Bounds on the spin states of a linear bridge between two t₂g⁴ ions

The cluster has eight orbitals and 12 electrons, with model parameters in eV:
- ions A and B: orbitals xz, yz and xy at ε = −8.4, with yz raised by 1; U = 4, J = 0.8
- ligand L: orbitals x and y at ε = 0; no interaction
Each atom has Σ εᵢnᵢ + U Σ nᵢ↑nᵢ↓, plus Kanamori's (U − 5J/2)nᵢnⱼ − 2J Sᵢ·Sⱼ + J(c†ᵢ↑c†ᵢ↓cⱼ↓cⱼ↑ + h.c.) for each pair of its orbitals. The hopping −t Σσ (c†ᵢσ cⱼσ + h.c.) has t = 0.4 for A(xz)–L(x), A(yz)–L(y), B(xz)–L(x) and B(yz)–L(y).

E(S) is this finite model's lowest energy with total spin S, measured from −38 eV, the rounded minimum without hopping. Which spin is lowest, and how much of the Hilbert space does a proof need?

Bounds are rounded outwards (lower ones down, upper ones up, after a tiny safety margin that can shift even round values). Unless stated otherwise, differences and percentages come from the printed numbers, and those marked ≤ are rounded up.

Write n(s) for an atom with n electrons and spin s. The atomic multiplets used below are
- A and B: 3(1/2) at −17.481, −17 and −15.4; 4(1) at −19; 4(0) at −17.4; 5(1/2) at −17 and −16; 6(0) at −12.4
- L: 0 for any filling

Sort the states of spin S into classes by the multiplet on each atom, merging classes that differ by a symmetry of the bond pattern. If a state's parts have lengths xₖ, then ⟨H⟩ ≥ Σ fₖxₖ² − 2Σ τₖₗxₖxₗ, where fₖ is class k's atomic energy and τₖₗ, for l < k, is the norm of the hopping between two classes. So this comparison matrix's lowest eigenvalue bounds E(S) from below. H also conserves the parity of the electron count in each of {A(xz), L(x), B(xz)}, {A(yz), L(y), B(yz)}, A(xy) and B(xy), so each parity sector can have its own matrix, and E(S) is at least the least of their bounds. Numerically a lowest state lies in (even, even, even, even) for S = 0, 1 and 2. There the matrix has 41 classes for S = 0, 29 classes for S = 1 and five classes for S = 2, of which the table lists the main ones.

class | A L B | f | τ to earlier rows, S = 0 | τ to earlier rows, S = 1 | τ to earlier rows, S = 2 | x² at the bound, S = 0 | true weight
1 | 4(1) 4(0) 4(1) | 0 | – | – | – | 0.891 | 0.891
2 | 4(1) 4(0) 4(0) | 1.6 | no such state | – | no such state | – | –
3 | 5(1/2) 3(1/2) 4(1) | 2 | 0.566 to 1 | 0.566 to 1, 0.400 to 2 | 0.566 to 1 | 0.071 | 0.071
4 | 5(1/2) 3(1/2) 4(1) | 3 | 0.566 to 1 | 0.566 to 1, 0.400 to 2 | 0.566 to 1 | 0.032 | 0.032
5 | 5(1/2) 3(1/2) 4(0) | 3.6 | – | 0.400 to 2 | no such state | 0.0001 | 0.00005
6 | 5(1/2) 2(0) 5(1/2) | 4 | 0.693 to 3, 0.400 to 5 | 0.693 to 3, 0.400 to 5 | no such state | 0.002 | 0.002
7 | 5(1/2) 4(0) 3(1/2) | 4 | 0.346 to 3, 0.200 to 5 | 0.346 to 3, 0.200 to 5 | no such state | 0.0005 | 0.0005
8 | 5(1/2) 4(0) 3(1/2) | 4.519 | 0.462 to 4 | 0.462 to 4 | no such state | 0.0003 | 0.0003
9 | 5(1/2) 2(0) 5(1/2) | 5 | 0.346 to 3, 0.346 to 4, 0.200 to 5 | 0.346 to 3, 0.346 to 4, 0.200 to 5 | no such state | 0.001 | 0.0009
10 | 5(1/2) 2(1) 5(1/2) | 5 | 0.200 to 3, 0.200 to 4, 0.346 to 5 | 0.400 to 3, 0.400 to 4, 0.346 to 5 | 0.400 to 3, 0.400 to 4 | 0.0004 | 0.0004
11 | 5(1/2) 4(0) 3(1/2) | 5.6 | 0.346 to 3, 0.200 to 5 | 0.346 to 3, 0.200 to 5 | no such state | 0.0003 | 0.0003
12 | 5(1/2) 2(0) 5(1/2) | 6 | 0.693 to 4 | 0.693 to 4 | no such state | 0.0004 | 0.0004
13 | 6(0) 2(0) 4(1) | 6.6 | no such state | 0.400 to 3, 0.400 to 4 | no such state | – | –
14 | 6(0) 2(1) 4(1) | 6.6 | 0.400 to 3, 0.400 to 4 | 0.400 to 3, 0.400 to 4 | 0.400 to 3, 0.400 to 4 | 0.0007 | 0.0007
the rest | … | … | … | … | … | 0.0004 | 0.0002

With their entries unrounded, the whole matrices' lowest eigenvalues are at least −0.26727, −0.29909 and −0.25077. Next, keep all states below a cut in f. Alone they give an upper bound. Keeping their coupling to the rest, whose own block is replaced by floors from its comparison matrix, gives a lower bound. For S = 0 the cuts keep 4, 22, 184 and 305 of 336 states. The last row is a verified diagonalization, and the others took 1.9 s in all.

method | E(0) | E(1) | E(2)
classes by charge alone | ≥ −0.3437 | ≥ −0.3508 | ≥ −0.3262
classes by multiplet | ≥ −0.2924 | ≥ −0.4142 | ≥ −0.2709
classes by multiplet and parity | ≥ −0.2673 | ≥ −0.2991 | ≥ −0.2508
cut at 1 eV | [−0.268, 0.001] | [−0.300, 0.001] | [−0.251, 0.001]
cut at 3 eV | [−0.268, −0.148] | [−0.285, −0.148] | [−0.251, −0.148]
cut at 6 eV | [−0.2665, −0.2587] | [−0.2619, −0.2547] | [−0.2508, −0.2466]
cut at 10 eV | [−0.2665, −0.2664] | [−0.2613, −0.2611] | [−0.2508, −0.2507]
all states | [−0.26645, −0.26644] | [−0.26122, −0.26121] | [−0.25077, −0.25076]

For S = 0 the multiplet bound in the sector shown misses the last row's upper end by 0.00083 eV, or 0.31% of |E(0)|, which measures the gain from hopping. Making the true state's couplings between classes all negative accounts for 41% of the unrounded slack; that part is interference around loops of classes. Finer classes needn't help: for S = 1, splitting the charge classes by multiplet lowers the bound. The ground state is a singlet, and the triplet is 5.22 to 5.24 meV higher. Given its upper bound, the rows down to the cut at 6 eV already exclude the other spins shown. Comparing the bounds by multiplet and parity with each other would wrongly favour S = 1. Successive intervals from S = 0 are in the ratio 1 : 2.00, where a Heisenberg coupling gives 1 : 2 and pure double exchange gives equal ones.

With every hopping scaled, the bound by multiplet and parity and a numerical eigenvector give these brackets.

factor | E(0) | E(1) | E(2) | width/|E(0)|
0.25 | [−0.01667, −0.01666] | [−0.01680, −0.01664] | [−0.01660, −0.01659] | ≤0.07%
0.5 | [−0.06668, −0.06666] | [−0.0688, −0.0662] | [−0.06557, −0.06556] | ≤0.04%
1.5 | [−0.6064, −0.5977] | [−0.746, −0.575] | [−0.53011, −0.53010] | 1.5%
2 | [−1.099, −1.056] | [−1.416, −0.995] | [−0.87815, −0.87814] | 4.1%